A sum of squares for a cluster–Ising model on an infinite chain with bonds up to third neighbours

Each site has a spin ½ with Pauli matrices X, Y, Z, and a string is a product of these. H is the sum of h over all shifts of the site numbers. Enclose the ground-state energy per site, e₀, for
  (a) h = −4Z₁Z₂Z₃X₄Z₅Z₆Z₇ − 3Y₁Y₂ − 3Y₁Y₃ − Y₁Y₄
  (b) h = −2Z₁Z₂Z₃X₄Z₅Z₆Z₇ − Y₁Y₂ − Y₁Y₃ − 3Y₁Y₄
  (c) h = −3Z₁Z₂Z₃X₄Z₅Z₆Z₇ − Z₁Z₂ − Z₁Z₃ − Z₁Z₄

Bounds are rounded outwards (lower ones down, upper ones up). Percentages come from the rounded numbers as printed.

(a) Giving each term its own lowest eigenvalue, e₀ ≥ −11. The aim is to write the energy as a constant plus squares A†A, whose means cannot be negative. H is unchanged by shifts. Average the ground state over them, and write ≃ between operators that then have equal means. In A†A, two strings with real coefficients leave a cross term only if they commute, and a relative factor i reverses that. Take
  A₁ = 9 − 4Z₁Z₂Z₃X₄Z₅Z₆Z₇ − Y₅Y₈ − 3Y₆Y₈ − 5Y₇Y₈
    A₁² = 132 − 72Z₁Z₂Z₃X₄Z₅Z₆Z₇ − 18Y₅Y₈ − 54Y₆Y₈ − 90Y₇Y₈ + 6Y₅Y₆ + 10Y₅Y₇ + 30Y₆Y₇ ≃ 132 − 72Z₁Z₂Z₃X₄Z₅Z₆Z₇ − 18Y₁Y₄ − 44Y₁Y₃ − 54Y₁Y₂
Let W = A₁², and compare it with the energy term by term:
operator | coefficient in W | in 18h
Z₁Z₂Z₃X₄Z₅Z₆Z₇ | −72 | −72
Y₁Y₂ | −54 | −54
Y₁Y₃ | −44 | −54
Y₁Y₄ | −18 | −18
1 | 132 | 0
So 18h ≃ W − 132 − 10Y₁Y₃. As ⟨W⟩ ≥ 0 and no string's mean exceeds 1 in size, e₀ ≥ (−132 − 10)/18 = −71/9 ≥ −7.8889.

For an upper bound, take these blocks side by side (unnormalized, with Z = 1 on ↑), repeated every two sites:
  |↑⟩ − i|↓⟩ on site 1, with ⟨X₁⟩ = ⟨Z₁⟩ = 0, ⟨Y₁⟩ = −1
  |↑⟩ − i|↓⟩ on site 2, with ⟨X₂⟩ = ⟨Z₂⟩ = 0, ⟨Y₂⟩ = −1
A term's mean is the product of its parts' means in the blocks. The terms of h and of its shift by 1 give e₀ ≤ [−3·(−1)·(−1) − 3·(−1)·(−1) − (−1)·(−1) − 3·(−1)·(−1) − 3·(−1)·(−1) − (−1)·(−1)]/2 = −7.

Hence −7.8889 ≤ e₀ ≤ −7, a gap of 13% of the trial energy's depth below the spectrum's mean (at 0). A ring of 12 sites gives −7.344 (uncertified).

(b) Term by term, e₀ ≥ −7. Average as before. Take
  A₁ = 8 − 3Z₁Z₂Z₃X₄Z₅Z₆Z₇ − 3Y₅Y₈ − 2Y₆Y₈ − 3Y₇Y₈
    A₁² = 95 − 48Z₁Z₂Z₃X₄Z₅Z₆Z₇ − 48Y₅Y₈ − 32Y₆Y₈ − 48Y₇Y₈ + 12Y₅Y₆ + 18Y₅Y₇ + 12Y₆Y₇ ≃ 95 − 48Z₁Z₂Z₃X₄Z₅Z₆Z₇ − 48Y₁Y₄ − 14Y₁Y₃ − 24Y₁Y₂
Let W = A₁²:
operator | in W | in 24h
Z₁Z₂Z₃X₄Z₅Z₆Z₇ | −48 | −48
Y₁Y₂ | −24 | −24
Y₁Y₃ | −14 | −24
Y₁Y₄ | −48 | −72
1 | 95 | 0
So 24h ≃ W − 95 − 10Y₁Y₃ − 24Y₁Y₄. Thus e₀ ≥ (−95 − 10 − 24)/24 = −43/8 = −5.375.

For an upper bound, take these blocks side by side, repeated every two sites:
  |↑⟩ − i|↓⟩ on site 1, with ⟨X₁⟩ = ⟨Z₁⟩ = 0, ⟨Y₁⟩ = −1
  |↑⟩ − i|↓⟩ on site 2, with ⟨X₂⟩ = ⟨Z₂⟩ = 0, ⟨Y₂⟩ = −1
The terms of h and of its shift by 1 give e₀ ≤ [−(−1)·(−1) − (−1)·(−1) − 3·(−1)·(−1) − (−1)·(−1) − (−1)·(−1) − 3·(−1)·(−1)]/2 = −5.

Hence −5.375 ≤ e₀ ≤ −5, a gap of 7.5% of the trial energy's depth below the spectrum's mean (at 0). A ring of 12 sites gives −5.085.

(c) Term by term, e₀ ≥ −6. Average as before. Take
  A₁ = 9 − 6Z₁Z₂Z₃X₄Z₅Z₆Z₇ − 2Z₁Z₄ − 3Z₂Z₄ − 4Z₃Z₄
    A₁² = 146 − 108Z₁Z₂Z₃X₄Z₅Z₆Z₇ − 36Z₁Z₄ − 54Z₂Z₄ − 72Z₃Z₄ + 12Z₁Z₂ + 16Z₁Z₃ + 24Z₂Z₃ ≃ 146 − 108Z₁Z₂Z₃X₄Z₅Z₆Z₇ − 36Z₁Z₄ − 38Z₁Z₃ − 36Z₁Z₂
Let W = A₁²:
operator | in W | in 36h
Z₁Z₂Z₃X₄Z₅Z₆Z₇ | −108 | −108
Z₁Z₂ | −36 | −36
Z₁Z₃ | −38 | −36
Z₁Z₄ | −36 | −36
1 | 146 | 0
So 36h ≃ W − 146 + 2Z₁Z₃. Thus e₀ ≥ (−146 − 2)/36 = −37/9 ≥ −4.1112.

For an upper bound, start from the uniform mixture with Z₁Z₂ = Z₂Z₃ = 1, repeated every two sites. With c = cos θ and s = sin θ, U = exp(iθG/2) has U†PU = cP + i·sPG if P anticommutes with G. Apply U, with all its repeats, in turn for
  G = Z₁Z₂Y₄Z₅Z₆Z₇, c₁ = 15/17, s₁ = −8/17
  G = Z₂Z₃Z₄Y₅Z₇Z₈, c₂ = 12/13, s₂ = −5/13
Only products of the fixed strings have nonzero means in the starting state, so ⟨Z₁Z₂Z₃X₄Z₅Z₆Z₇⟩ = −s₁c₂ = 96/221, ⟨Z₁Z₂⟩ = ⟨Z₁Z₄⟩ = ⟨Z₂Z₃⟩ = ⟨Z₂Z₅⟩ = c₁c₂ = 180/221, ⟨Z₁Z₃⟩ = c₂² = 144/169, ⟨Z₂Z₃Z₄X₅Z₆Z₇Z₈⟩ = −c₁s₂ = 75/221, ⟨Z₂Z₄⟩ = c₁² = 225/289. The terms of h and of its shift by 1 give e₀ ≤ [−3·(96/221) − 180/221 − 144/169 − 180/221 − 3·(75/221) − 180/221 − 225/289 − 180/221]/2 ≤ −3.6049.

Hence −4.1112 ≤ e₀ ≤ −3.6049, a gap of 14% of the trial energy's depth below the spectrum's mean (at 0). A ring of 12 sites gives −3.764.